Bounds on ground-state correlations in the attractive Hubbard model on the anisotropic triangular lattice at n = 1/5

Spin-½ electrons move on an infinite two-dimensional lattice. The bond vectors, in the lattice basis, are of two types:
  α (sides): (1,0), (0,1), with t = 1
  β (one diagonal): (1,1), with t = 0.3
Each site has six bonds.

  H = −Σ_bonds t T_ij + Σ_sites U d_i,

with T_ij = Σ_σ (c†_iσ c_jσ + h.c.), n_i = n_i↑ + n_i↓ and d_i = n_i↑ n_i↓. Here U = −4. There are n = 1/5 electrons per site, and e is the ground-state energy per site. What can be proved about ⟨d(00)⟩ and ⟨S(00)·S(01)⟩, with S_i the spin at i, and about other local means, in any ground state averaged over the translations and point symmetries of H? Sites are named by position, so 10 is the site at (1,0).

Bounds and proved ranges are rounded outwards (lower ends down, upper ends up), and a tiny safety margin can shift even round values. Percentages and ratios come from the printed numbers.

Averaging also over spin rotations changes none of the means bounded here. The state's expectation values (moments) have the given density, and obey four more kinds of constraint. Minimizing and maximizing a mean over all symmetric moments that do so is a semidefinite program, whose dual certifies the range.

Positivity: ⟨O†O⟩ ≥ 0 for every O on one bond, and for all linear combinations of the following. Operators are taken from windows: those of radius 0 and 1, counted in bonds, around the sites 00 01 10 11 hold 4 and 14 sites. The largest supplies c_i; b_i. That of radius 0 supplies S_i; {n_i, n_i²}; c_i c_i; c†_i c_j; c_i c_j; ñ_i c_j; S_i c_j; c†_i c_j c_j; S_i S_j; c†_i c_j c_k; S_i c_l; ñ_i c_l. Here a pair i, j is a bond; a triple i, j, k is any three connected sites; l is two bonds from i; ñ_i = n_i − 1; b_iσ = (2n_i,−σ − 1)c_iσ. Adjoints and all spin components are included. Positivity is also imposed for all O on the sites 00 01 10 11. These involve 569 moments and give e ≥ −0.9150.

Energy: a ground state lies below every trial state. Uncorrelated sites, filled at random so as to minimize just the on-site terms, have energy −0.4. A BCS state (on-site pair amplitudes up to 0.11) gives e ≤ −0.8180. Separate strips holding 5/6 of the bonds, in matrix-product states of bond dimension 50, give e ≤ −0.7908. So the moments' energy is held below −0.8180.

Stationarity: ⟨[H, O]⟩ = 0 for every number-conserving O. A search among O of low degree gave ten independent equations with no new moments, raising the bound to −0.9147. Examples follow. We write P_ij = c†_i↑ c†_i↓ c_j↓ c_j↑ + h.c., X_ij = Σ_σ (c†_iσ c_jσ + h.c.) n_i,−σ, Y_ij = Σ_σ (c†_iσ c_jσ + h.c.)(n_i,−σ − n_j,−σ)², S_ij = ½ c†_i σ c_j + h.c. (σ being the Pauli matrices) and R_kij = c†_k↑ c†_k↓ (c_i↓ c_j↑ + c_j↓ c_i↑) + h.c.
O = Σ_σ n_i,−σ c†_iσ c_jσ − h.c., with i = 21, j = 11, gives after merging equivalent terms
  4⟨d(11)⟩ − ⟨n(11) n(21)⟩ + 4⟨S(11)·S(21)⟩ + 2⟨P(11,21)⟩ + 0.3⟨X(11,21)⟩ − 2⟨Y(11,21)⟩ + ⟨X(11,22)⟩ + ⟨X(12,21)⟩ + ⟨X(01,21)⟩ + 0.3⟨X(11,32)⟩ − 0.15⟨n(11) T(21,22)⟩ − 0.5⟨n(21) T(11,22)⟩ + 0.6⟨S(11)·S(21,22)⟩ + 2⟨S(21)·S(11,22)⟩ + 0.3⟨R(11,21,22)⟩ + ⟨R(21,11,22)⟩ − 0.5⟨n(21) T(11,20)⟩ + 2⟨S(21)·S(11,20)⟩ + ⟨R(21,11,20)⟩ − 0.5⟨n(21) T(11,31)⟩ + 2⟨S(21)·S(11,31)⟩ + ⟨R(21,11,31)⟩ − 0.15⟨n(21) T(11,32)⟩ + 0.6⟨S(21)·S(11,32)⟩ + 0.3⟨R(21,11,32)⟩ = 0.
Without stationarity, the moments found at the lowest and highest ⟨d(00)⟩ make it −0.10 and 0.37.
O = Σ_σ n_i,−σ c†_iσ c_jσ − h.c., with i = 22, j = 11, gives after merging equivalent terms
  1.2⟨d(11)⟩ + 2⟨X(11,12)⟩ − 0.3⟨n(11) n(22)⟩ + 1.2⟨S(11)·S(22)⟩ + 0.6⟨P(11,22)⟩ − 2⟨Y(11,22)⟩ + 2⟨X(01,22)⟩ + 0.3⟨X(00,22)⟩ − ⟨n(11) T(12,22)⟩ + 4⟨S(11)·S(12,22)⟩ + 2⟨R(11,12,22)⟩ − ⟨n(22) T(11,23)⟩ + 4⟨S(22)·S(11,23)⟩ + 2⟨R(22,11,23)⟩ − 0.15⟨n(22) T(11,33)⟩ + 0.6⟨S(22)·S(11,33)⟩ + 0.3⟨R(22,11,33)⟩ = 0.
Without stationarity, the moments found at the lowest and highest ⟨d(00)⟩ make it −0.12 and 0.26.

Stability: the state is a ground state of H − μN for some chemical potential μ, so ⟨O†[H − μN, O]⟩ ≥ 0. This is imposed for linear combinations of one-site operators from the window of radius 0. Since μ is unknown, they have to conserve N. For Hermitian O it is the sum rule ⟨[O, [H, O]]⟩ ≥ 0:
  O = d(00) gives 4⟨X(00,01)⟩ + 0.6⟨X(00,11)⟩ ≥ 0;
  O = n(00) gives 4⟨T(00,01)⟩ + 0.6⟨T(00,11)⟩ ≥ 0.

The table has the proved ranges as constraints are added, and then as some are weakened again.
constraints | ⟨d(00)⟩ | ⟨S(00)·S(01)⟩ | seconds
single bonds and energy | 0.000 to 0.094 | −0.1221 to 0.0064 | 0.1
positivity and energy | 0.000 to 0.069 | −0.0386 to 0.0026 | 6
+ stationarity | 0.001 to 0.060 | −0.0318 to 0.0020 | 7
+ stability | 0.001 to 0.060 | −0.0318 to 0.0020 | 7
no energy ceiling | 0.000 to 0.101 | −0.0914 to 0.0501 | 5
no energy ceiling and no stability | 0.000 to 0.101 | −0.0921 to 0.0501 | 5
For ⟨d(00)⟩, stationarity narrows the range by 14%. With no ceiling it is 1.7 times as wide. For ⟨S(00)·S(01)⟩, stationarity narrows the range by 18%. With no ceiling it is 4.2 times as wide.

With all constraints, the proved ranges are these, beside uncertified values.
mean | bonds apart | proved range | best trial state
⟨d(00)⟩ | 0 | 0.001 to 0.060 | 0.023
⟨T(00,11)⟩ | 1 | 0.120 to 0.398 | 0.285
⟨T(00,01)⟩ | 1 | 0.254 to 0.370 | 0.321
⟨T(01,10)⟩ | 2 | 0.009 to 0.399 | 0.237
⟨S(00)·S(01)⟩ | 1 | −0.0318 to 0.0020 | −0.0122
⟨S(00)·S(11)⟩ | 1 | −0.046 to 0.010 | −0.009
⟨S(01)·S(10)⟩ | 2 | −0.045 to 0.014 | −0.006
⟨n(00) n(11)⟩ | 1 | 0.000 to 0.183 | 0.031
⟨n(00) n(01)⟩ | 1 | 0.003 to 0.135 | 0.031
⟨n(01) n(10)⟩ | 2 | 0.000 to 0.208 | 0.033
⟨P(00,01)⟩ | 1 | −0.033 to 0.110 | 0.038
⟨P(00,11)⟩ | 1 | −0.070 to 0.113 | 0.035

The sign of the spin correlation is left open for ⟨S(00)·S(01)⟩, ⟨S(00)·S(11)⟩ and ⟨S(01)·S(10)⟩. The energy itself is known to 23% of the 0.4180 gained over the uncorrelated sites: −0.9147 ≤ e ≤ −0.8180.